Classical spins with Dzyaloshinskii–Moriya terms on the fcc lattice, with J₁, D₁ and J₂

The infinite fcc lattice consists of the integer points (x, y, z) with x + y + z even, with metric R² = x² + y² + z². Each site has a classical unit vector S in three dimensions, and each pair of class 1 has the energy J₁ S·S′ + D₁ n·(S×S′) and each pair of class 2 has the energy J₂ S·S′. For the separation (x, y, z) from S to S′, n is the shortest integer vector along it.

class | R² | example | pairs per site
1 | 2 | (0,0,0) to (1,1,0) | 6
2 | 4 | (0,0,0) to (2,0,0) | 3

Bound the ground-state energy per site, E₀, for (J₁, D₁, J₂) = (4, −3, 3), (1, −4, 1), (4, 2, −3) and (−1, 2, 1).

Decimal bounds are rounded outwards (lower ones down, upper ones up). Gaps come from the printed bounds.

The Luttinger–Tisza method relaxes |S| = 1 on every site to ⟨|S|²⟩ = 1 on average. The energy is then a quadratic form in Fourier modes, so E₀ ≥ min λ(k), where λ is the lowest eigenvalue of Λ = ½ Σ M e^(ik·r), summed over the separations r, with M the matrix of a bond S·MS′. Here k·r = ux + vy + wz. The nonzero upper entries are
Λ(x,x) = Λ(y,y) = Λ(z,z) = 2J₁(cos u cos v + cos u cos w + cos v cos w) + J₂(cos 2u + cos 2v + cos 2w)
Λ(x,y) = 2D₁(i cos u sin w + i cos v sin w)
Λ(x,z) = −2D₁(i cos u sin v + i sin v cos w)
Λ(y,z) = 2D₁(i sin u cos v + i sin u cos w)

Symmetric points of the zone, with some exact eigenvalues, are:
k₁ = (0°, 0°, 0°): 6J₁ + 3J₂ (×3)
k₂ = (180°, 0°, 0°): 3J₂ − 2J₁ (×3)
k₃ = (180°, 90°, 0°): J₂ − 2J₁ (×3)
k₄ = (90°, 90°, 90°): −3J₂ (×3)

For (4, −3, 3), the largest singular value of M is √34 in class 1 and 3 in class 2, so term by term E₀ ≥ −6·√34 − 3·3 ≥ −43.99.
In floating point, λ = 33, 1, −5, −9 at the symmetric points. The least found is −12.2087, at k = (97.5°, 97.5°, 32.9°). A grid of N steps along each reciprocal period misses at most B(2π/N)²/8, where B sums bounds on Λ's second derivatives in those phases. With B = 99, the grids N = 8, 64, 8192 (refined only where needed, in interval arithmetic) have the least λ = −12, −12.2049, −12.2087, and so prove E₀ ≥ −19.7, −12.33, −12.2088, in 6 s.
Coplanar spins, optimized in the 7-site cell with periods (1,0,1), (0,2,0), (3,1,−4) (directions not listed), have energies per site, coupling by coupling, of (−3.1642, −6.4317, −2.4058) and E ≤ −12.0017. Coplanar spins at azimuth k·r on the site at r, with k = (96.5°, 96.5°, 31.5°), all at polar angle 90° (as whenever none is given), turning right-handedly about (1,1,0) and averaged over a common phase, have energies (−1.4418, −6.2340, −4.4842) and E ≤ −12.1600. So −12.2088 ≤ E₀ ≤ −12.1600. Relative to the size of the upper bound, the gaps were 262% (terms) and 0.40% (Luttinger–Tisza).

For (1, −4, 1), the largest singular value of M is √33 in class 1 and 1 in class 2, so term by term E₀ ≥ −6·√33 − 3·1 ≥ −37.47.
Here λ = 9, 1, −1, −3 at the symmetric points. The least found is −13.4307, at k = (97.7°, 35°, 0°). With B = 66, the grids N = 8, 64, 8192 have the least λ = −13.3679, −13.4280, −13.4307, and so prove E₀ ≥ −18.5, −13.508, −13.4308, in 10 s.
Coplanar spins, optimized in the 7-site cell with periods (1,1,0), (1,−1,0), (1,0,7) (directions not listed), have energies (1.109916, −15.598846, 1.099031) and E ≤ −13.3898. Coplanar spins with k = (101.4°, 0°, 0°), turning right-handedly about (1,0,0) and averaged over a common phase, have energies (1.2094, −15.6843, 1.0781) and E ≤ −13.3968. So −13.4308 ≤ E₀ ≤ −13.3968. The gaps were 180% (terms) and 0.25% (Luttinger–Tisza).

For (4, 2, −3), the largest singular value of M is √24 in class 1 and 3 in class 2, so term by term E₀ ≥ −6·√24 − 3·3 ≥ −38.40.
Here λ = 15, −17, −11, 9 at the symmetric points. The least found is −18.1296, at k = (163.8°, 0°, 0°). With B = 87, the grids N = 8, 64, 8192 have the least λ = −17, −18.1277, −18.1296, and so prove E₀ ≥ −23.8, −18.24, −18.1297, in 0.5 s.
Coplanar spins, optimized in the 7-site cell with periods (1,1,0), (1,−1,0), (1,0,7) (directions not listed), have energies (−6.41550, −3.47107, −7.87047) and E ≤ −17.7570. Coplanar spins with k = (−163.8°, 0°, 0°), turning right-handedly about (1,0,0) and averaged over a common phase, have energies (−7.3647, −2.2319, −8.5330) and E ≤ −18.1296. So −18.1297 ≤ E₀ ≤ −18.1296. The gaps were 112% (terms) and 0.00055% (Luttinger–Tisza, all from the grid and rounding).

For (−1, 2, 1), the largest singular value of M is 3 in class 1 and 1 in class 2, so term by term E₀ ≥ −6·3 − 3·1 = −21.
Here λ = −3, 5, 3, −3 at the symmetric points. The least found is −9.9282, at k = (45°, 45°, 45°). With B = 42, the grids N = 8, 64, 512 each have the least λ = −9.9282, and so prove E₀ ≥ −13.2, −9.979, −9.9290, in 9 s.
Coplanar spins with k = (−45°, 45°, 45°), turning right-handedly about (1,−1,−1) and averaged over a common phase, have energies (−3, −6.9282, 0) and E ≤ −9.9282. So −9.9290 ≤ E₀ ≤ −9.9282. The gaps were 112% (terms) and 0.0081% (Luttinger–Tisza, all from the grid and rounding).